Cutting an octagonal antiprism into fragments: lower bounds in the attractive Hubbard model

The 16 sites have one orbital each, and the 32 bonds are 1–2–…–16, 1–3, 1–15, 1–16, 2–4, 2–16, 3–5, 4–6, 5–7, 6–8, 7–9, 8–10, 9–11, 10–12, 11–13, 12–14, 13–15 and 14–16. The Hamiltonian is H = −t Σ hᵢⱼ + U Σ nᵢ↑nᵢ↓, where hᵢⱼ = Σσ (c†ᵢσ cⱼσ + h.c.) hops along a bond. Here t = 1 and U = −4, so energies are in units of t.

We bound E₀, the lowest energy of this finite lattice model with eight electrons, using interacting pieces of at most five sites.

Bounds are rounded outwards (lower ones down, upper ones up, after a tiny safety margin that can shift even round values). Gaps and percentages come from the printed numbers.

From above, the best determinant found gives −28.103 and a matrix-product state of bond dimension 200 gives E₀ ≤ −30.014, with a hopping energy of −21.8. For a lower bound, put xᵢ = nᵢ − 1 and qᵢ = xᵢ²/2. Since Σxᵢ = −8, the on-site terms equal −4Σqᵢ + 16, and any multiple μ(Σxᵢ + 8) can be subtracted. If H is cut into pieces, E₀ is at least the sum of their lowest eigenvalues, each taken over all electron numbers N and spins S (Anderson's bound).

Start with the triangles. Each term is shared equally among those of the 16 pieces that contain it. Here μ = −3, which leaves a constant of 40. Like pieces share a row.

piece | how many | N, S | energy ≥
−(1/2)(h₁₂ + h₂₃) − h₁₃ − (4/3)(q₁ + q₂ + q₃) + x₁ + x₂ + x₃ | 16 | 0, 0 | −5.001

So E₀ ≥ 40 − 16×5.001 = −40.016.

The next table tunes the shares, then adds a free-electron piece that spans the whole graph (its minimum is −Σ|one-electron levels|), and then lets overlapping pieces trade terms Sᵢ·Sⱼ, xᵢxⱼ and longer hops that cancel in the sum. Each entry has its own tuned μ.

pieces | how many | sites in each | equal | tuned | free piece | trades | gap/hopping energy | seconds
bonds | 32 | 2 | −40.99 | −40.99 | −36.33 | −36.33 | 29% | 0.1
stars (a site and its neighbours) | 16 | 5 | −34.35 | −33.44 | −32.83 | −31.91 | 8.7% | 0.6
connected triples | 64 | 3 | −42.55 | −38.63 | −35.02 | −33.75 | 17% | 0.6
triangles | 16 | 3 | −39.78 | −38.63 | −35.02 | −35.02 | 23% | 0.1
connected sets of four | 128 | 4 | −40.85 | −37.34 | −34.16 | −32.55 | 12% | 2.9
fused triangles (joined in pairs where they share a bond) | 16 | 4 | −38.07 | −37.39 | −34.16 | −32.72 | 12% | 0.2

For the stars, the three steps remove 21%, 14% and 21% of the equal shares' gap.

Here is a whole certificate on the stars, with the shares from the column “trades” rounded. Here μ = −0.99, which leaves a constant of 23.92. Copies are images under the symmetries of H. A piece's slack is its mean in the symmetry-averaged trial state less its bound.

piece | copies | N, S | energy ≥ | slack
0.04(h₁₂ + h₄₅) − 0.39(h₁₃ + h₃₅) + 0.11(h₁₄ + h₂₅) + 0.08h₁₅ − 0.44(h₂₃ + h₃₄) + 0.05h₂₄ − 0.02(q₁ + q₅) − 0.09(q₂ + q₄) − 3.78q₃ + 0.11(x₁ + x₅) + 0.14(x₂ + x₄) + 0.64x₃ + 0.01(x₁x₂ + x₄x₅) − 0.01(x₂x₃ + x₃x₄) − 0.12(S₁·S₂ + S₄·S₅) + 0.07(S₁·S₃ + S₃·S₅) + 0.12(S₂·S₃ + S₃·S₄) − 0.14S₂·S₄ | 16 | 4, 0 | −3.171 | 0.091
−0.2(h₁₂ + h₁,₁₆ + h₂₃ + h₃₄ + h₄₅ + h₅₆ + h₆₇ + h₇₈ + h₈₉ + h₉,₁₀ + h₁₀,₁₁ + h₁₁,₁₂ + h₁₂,₁₃ + h₁₃,₁₄ + h₁₄,₁₅ + h₁₅,₁₆) − 0.27(h₁₃ + h₁,₁₅ + h₂₄ + h₂,₁₆ + h₃₅ + h₄₆ + h₅₇ + h₆₈ + h₇₉ + h₈,₁₀ + h₉,₁₁ + h₁₀,₁₂ + h₁₁,₁₃ + h₁₂,₁₄ + h₁₃,₁₅ + h₁₄,₁₆) − 0.22(h₁₄ + h₁,₁₄ + h₂₅ + h₂,₁₅ + h₃₆ + h₃,₁₆ + h₄₇ + h₅₈ + h₆₉ + h₇,₁₀ + h₈,₁₁ + h₉,₁₂ + h₁₀,₁₃ + h₁₁,₁₄ + h₁₂,₁₅ + h₁₃,₁₆) − 0.08(h₁₅ + h₁,₁₃ + h₂₆ + h₂,₁₄ + h₃₇ + h₃,₁₅ + h₄₈ + h₄,₁₆ + h₅₉ + h₆,₁₀ + h₇,₁₁ + h₈,₁₂ + h₉,₁₃ + h₁₀,₁₄ + h₁₁,₁₅ + h₁₂,₁₆) − 0.15(x₁ + x₂ + x₃ + x₄ + x₅ + x₆ + x₇ + x₈ + x₉ + x₁₀ + x₁₁ + x₁₂ + x₁₃ + x₁₄ + x₁₅ + x₁₆) | 1 | free | −5.439 | 0.780

So E₀ ≥ 23.92 − 16×3.171 − 5.439 = −32.255. The slacks of all copies add up to 2.236, which is this certificate's gap up to rounding, and 65% of that lies in the piece on {1, 2, 3, 4, 5} and its images. The best entry in the table of all the cuts gives −31.91 ≤ E₀ ≤ −30.014.